Six pairs in 12 levels with a shell gap, with constant pairing

A grain has 12 twofold levels at ε₁, …, ε₁₂ = 0, 1, 2, 3, 4, 5, 7, 8, 9, 10, 11, 12. With b_i† creating a pair in level i and n_i = b_i†b_i = 0 or 1, H = Σ 2ε_i n_i − Σ G_ij b_i†b_j, where G_ij = 0.3 for all i and j. Bound the lowest energy E of 12 electrons that are all paired (924 states).

Bounds are rounded outwards (lower ones down, upper ones up). Gaps come from the printed numbers.

The best single filling of six levels gives E ≤ 30 − 1.8 = 28.2. Second-order perturbation theory lowers that by 0.3²/4 + 0.3²/6 + 0.3²/6 + 0.3²/8 + … (36 terms) ≈ 0.272, to 27.928, which the bounds below show to be over E. ⟨H⟩ is linear in the positive matrix P_ij = ⟨b_i†b_j⟩ of trace 6, and a single pair's energies are ≥ −0.50, 1.62, 3.66, 5.68, …, so E ≥ 6·(−0.50) = −3.00. Yang's cap of 6·7/12 = 7/2 on P's eigenvalues gives E ≥ (7/2)·(−0.50) + (5/2)·1.62 ≥ 2.30.

Projected BCS gives E ≤ 27.8316 and diagonalization gives E ≤ 27.8240, a gain of 0.376 on the single filling, and gaps are shares of that. Minimizing ⟨H⟩ under more and more conditions that every state obeys (⪰ 0 marks a Gram matrix) gives lower bounds:
(1) P ⪰ 0, ⟨n_i⟩ ≤ 1 and Σ⟨n_i⟩ = 6 (78 moments, 30 ms): E ≥ 16.8934, gap 2907%. This optimum has |P(1,2)| = 1.00, above √((1 − ⟨n₁⟩)(1 − ⟨n₂⟩)) = √((1 − 1.00)(1 − 1.00)), which (2) forbids.
(2) Holes, ⟨b_i b_j†⟩ ⪰ 0 (78 moments, 40 ms): E ≥ 27.8159, gap 2.2%.
(3) Positive density matrices for all 66 sets of two levels (144 moments, 0.2 s): E ≥ 27.8159, no gain to these digits.
(4) ⟨n_i n_j⟩ ⪰ 0 and Σ_j ⟨n_i n_j⟩ = 6⟨n_i⟩ (144 moments, 0.2 s): E ≥ 27.8179, gap 1.6%.
(5) The 24 matrices ⟨m b_i†b_j + (1 − m) b_j b_i†⟩ ⪰ 0, with m = n_k or 1 − n_k and i, j ≠ k (144 moments, 0.3 s): E ≥ 27.8179, no gain to these digits.
(6) Both halves of (5) separately, with Σ_(k≠i,j) ⟨n_k b_i†b_j⟩ = 5 P_ij for i ≠ j (804 moments, 1 s): E ≥ 27.8198, gap 1.1%.
At (5), dropping (2) gives 27.8025, (3) gives 27.8159 and (4) gives 27.8159.

Some of the moments at some of these optima (uncertified), beside the trial states':
optimum | (1) | (2) | (4) | (6) | projected BCS | diagonalization
⟨n₁⟩ | 1.00 | 1.00 | 1.00 | 1.00 | 1.00 | 1.00
⟨n₃⟩ | 1.00 | 0.99 | 0.99 | 0.99 | 0.99 | 0.99
⟨n₄⟩ | 1.00 | 0.99 | 0.99 | 0.99 | 0.99 | 0.99
⟨n₅⟩ | 1.00 | 0.99 | 0.99 | 0.99 | 0.99 | 0.99
⟨n₆⟩ | 0.72 | 0.97 | 0.97 | 0.98 | 0.98 | 0.98
⟨n₇⟩ | 0.11 | 0.03 | 0.03 | 0.02 | 0.02 | 0.02
⟨n₈⟩ | 0.06 | 0.01 | 0.01 | 0.01 | 0.01 | 0.01
⟨n₉⟩ | 0.04 | 0.01 | 0.01 | 0.01 | 0.01 | 0.01
⟨n₁₀⟩ | 0.03 | 0.01 | 0.01 | 0.01 | 0.01 | 0.01
⟨n₁₂⟩ | 0.02 | 0.003 | 0.003 | 0.003 | 0.003 | 0.003
P(6,1) | 0.85 | 0.01 | 0.01 | 0.01 | 0.01 | 0.01
P(6,5) | 0.85 | 0.02 | 0.02 | 0.02 | 0.02 | 0.02
P(6,7) | 0.28 | 0.11 | 0.12 | 0.11 | 0.09 | 0.11
P(6,8) | 0.21 | 0.08 | 0.07 | 0.07 | 0.07 | 0.07
P(6,12) | 0.11 | 0.03 | 0.03 | 0.03 | 0.03 | 0.03
P's top eigenvalue | 6.00 | 1.09 | 1.09 | 1.09 | 1.08 | 1.08

In all, E is 27.8198 to 27.8240, with the lower bound from step (6), whose own certificate isn't printed. Other sectors are bounded by separate runs of step (6) and of the trial states. A single electron added to level 7 blocks it and brings ε = 7, for an energy of 34.9442 to 34.9456, while 6 pairs have 27.8198 to 27.8240 and 7 have 41.4476 to 41.4536. The first minus the mean of the other two, an odd–even difference, is 0.3054 to 0.3119, so an unpaired electron in this level costs energy.